Moment hierarchy for a compass–Γ-type model on the CdSO₄ net, K = (−1, −1), Γ = 0.2

Spins 1/2 with Pauli matrices σ = (X, Y, Z) sit on the infinite CdSO₄ net (layers of parallel chains, stacked crosswise). Its 3D cell has two sites (A1, A2), and A1(1,0,0) is A1 shifted by (1,0,0) cells. Each cell's four bonds form two symmetry classes:
class 1, K₁ = −1: x-bond A1–A1(1,0,0); y-bond A2–A2(0,1,0) (making chains)
class 2, K₂ = −1: x-bond A1–A2; y-bond A1–A2(0,0,−1) (making chains)
H = Σ K σᵞᵢσᵞⱼ + Γ Σ (σᵅᵢσᵝⱼ + σᵝᵢσᵅⱼ) counts each bond once, with Γ = 0.2. Here γ is the bond's own axis, and α and β are the other two. Bound the ground-state energy per site, e.

Bounds and proved ranges are rounded outwards (lower ends down, upper ends up). Gaps and percentages come from the printed numbers.

Let k₁, k₂ be the means of ⟨σᵞσᵞ⟩ over each class and g₁, g₂ those of ⟨σᵅσᵝ + σᵝσᵅ⟩ over each class. Then e = −k₁ − k₂ + 0.2 g₁ + 0.2 g₂. A symmetry that permutes the bonds' axes permutes X, Y and Z with them, by a rotation that includes time reversal if the permutation is odd. One bond is diagonal in Bell states, with levels 1, 1, −1.4, −0.6. Term by term, e ≥ −2 × 1.4 = −2.8000.

Any state bounds e from above. These repeat a unit along the given cell vectors, perhaps with commuting or disjoint gates on top, so that interval arithmetic can evaluate them on the infinite lattice.
optimized unit | repeated by | e ≤
two unentangled spins | (1,0,0) (0,1,0) (0,0,1) | −1.2427
two spins with 4 commuting gates exp(−iθSᶻSᶻ), one a bond, in local axes | (1,0,0) (0,1,0) (0,0,1) | −1.3120
one 16-site cluster | (2,0,0) (0,2,1) (0,2,−1) | −1.3020
one 16-site and one 2-site cluster joined by three 4-site and two 3-site gates | (2,−1,0) (1,2,1) (0,2,−1) | −1.3445

The matrix ⟨P†Q⟩ over any list of operators is positive semidefinite in every state. A ground state averaged over symmetries keeps its energy, so entries can be equated under translations and 8 point operations, and many vanish or coincide by spin symmetries and time reversal. Optimizing over the remaining entries, or moments, is a semidefinite program, whose dual certificate is verified in interval arithmetic. The list is centred on A1, with 1 included, and reach is the sum of an operator's sites' distances from the centre, in bonds. For example, with A1, A1(1,0,0), A2, A2(0,0,−1) as sites 0 to 3, the matrix's real part includes
P \ Q | X₀ | X₁ | X₂ | iZ₀Z₁ | iZ₀Z₂
X₀ | 1 | k₁ | k₂ | (1/2)g₁ | ⟨Y₀Z₂⟩
X₁ | k₁ | 1 | ⟨X₁X₂⟩ | (1/2)g₁ | 0
X₂ | k₂ | ⟨X₁X₂⟩ | 1 | 0 | ⟨Z₀Y₂⟩
iZ₀Z₁ | (1/2)g₁ | (1/2)g₁ | 0 | 1 | ⟨Z₁Z₂⟩
iZ₀Z₂ | ⟨Y₀Z₂⟩ | 0 | ⟨Z₀Y₂⟩ | ⟨Z₁Z₂⟩ | 1

rung | operators added (how many) | moments | e ≥ | relative gap to −1.3445 | uncertified k₁, k₂, g₁, g₂ | seconds
1 | X, Y, Z to reach 1 (15); H's own bond strings to reach 1 (12) | 48 | −1.5780 | 17% | 0.67, 0.61, −0.71, −0.77 | <0.1
2 | X, Y, Z to reach 3 (141); H's own bond strings to reach 3 (48) | 866 | −1.5776 | 17% | 0.68, 0.61, −0.69, −0.76 | 0.6
3 | other Pauli strings on bonds to reach 1 (24) | 1172 | −1.4422 | 7.3% | 0.69, 0.51, −0.66, −0.56 | 0.9
4 | X, Y, Z to reach 4 (315); other Pauli strings on bonds to reach 3 (96) | 3594 | −1.4179 | 5.5% | 0.69, 0.50, −0.60, −0.52 | 15

Starting from rung 3's −1.4422, each group of operators is either dropped or extended by one shell, and the extensions' gains were used to choose rung 4:
operators | e ≥ if dropped | next reach (how many) | moments | e ≥ if extended
X, Y, Z | −1.5776 | 4 (315) | 1826 | −1.4250
H's own bond strings | −1.4435 | 5 (156) | 2754 | −1.4422
other Pauli strings on bonds | −1.5776 | 3 (96) | 2940 | −1.4268
Of the extensions that were run, that of X, Y, Z gains most, 0.0172 or 18% of that rung's gap.

Rung 4 raises the −2.8000 found by hand to −1.4179, with a separate certificate that isn't printed. So −1.4179 ≤ e ≤ −1.3445, which is 0.1018 to 0.1752 below the unentangled state's −1.2427. Diagonalizing 16 sites with periods (2,−1,1) (1,2,0) (1,−1,−1) gives an uncertified −1.3736. Minimizing and maximizing a mean under rung 3 and e ≤ −1.3445 bounds it too.
symmetry-averaged mean | rung 4, uncertified | best trial state | proved range
k₁ | 0.693 | 0.692 | 0.430 to 0.893
k₂ | 0.501 | 0.445 | 0.279 to 0.642
g₁ | −0.600 | −0.492 | not run
g₂ | −0.519 | −0.547 | −1.066 to 0.120

At other values of Γ, rung 3 and a state with commuting gates, its repeating unit and angles chosen afresh for each row, give these bounds, beside the rung's uncertified means:
Γ | e ≥ | e ≤ | relative gap | k₁ | k₂ | g₁ | g₂
−0.4 | −1.7402 | −1.5529 | 12% | 0.59 | 0.49 | 0.86 | 0.80
−0.2 | −1.4422 | −1.3120 | 9.9% | 0.69 | 0.51 | 0.66 | 0.56
0 | −1.3089 | −1.2273 | 6.6% | 0.78 | 0.53 | 0.00 | 0.00
0.4 | −1.7402 | −1.5529 | 12% | 0.59 | 0.49 | −0.86 | −0.80
0.6 | −2.0885 | −1.8496 | 13% | 0.54 | 0.47 | −0.92 | −0.87
1 | −2.8289 | −2.4976 | 13% | 0.49 | 0.46 | −0.97 | −0.91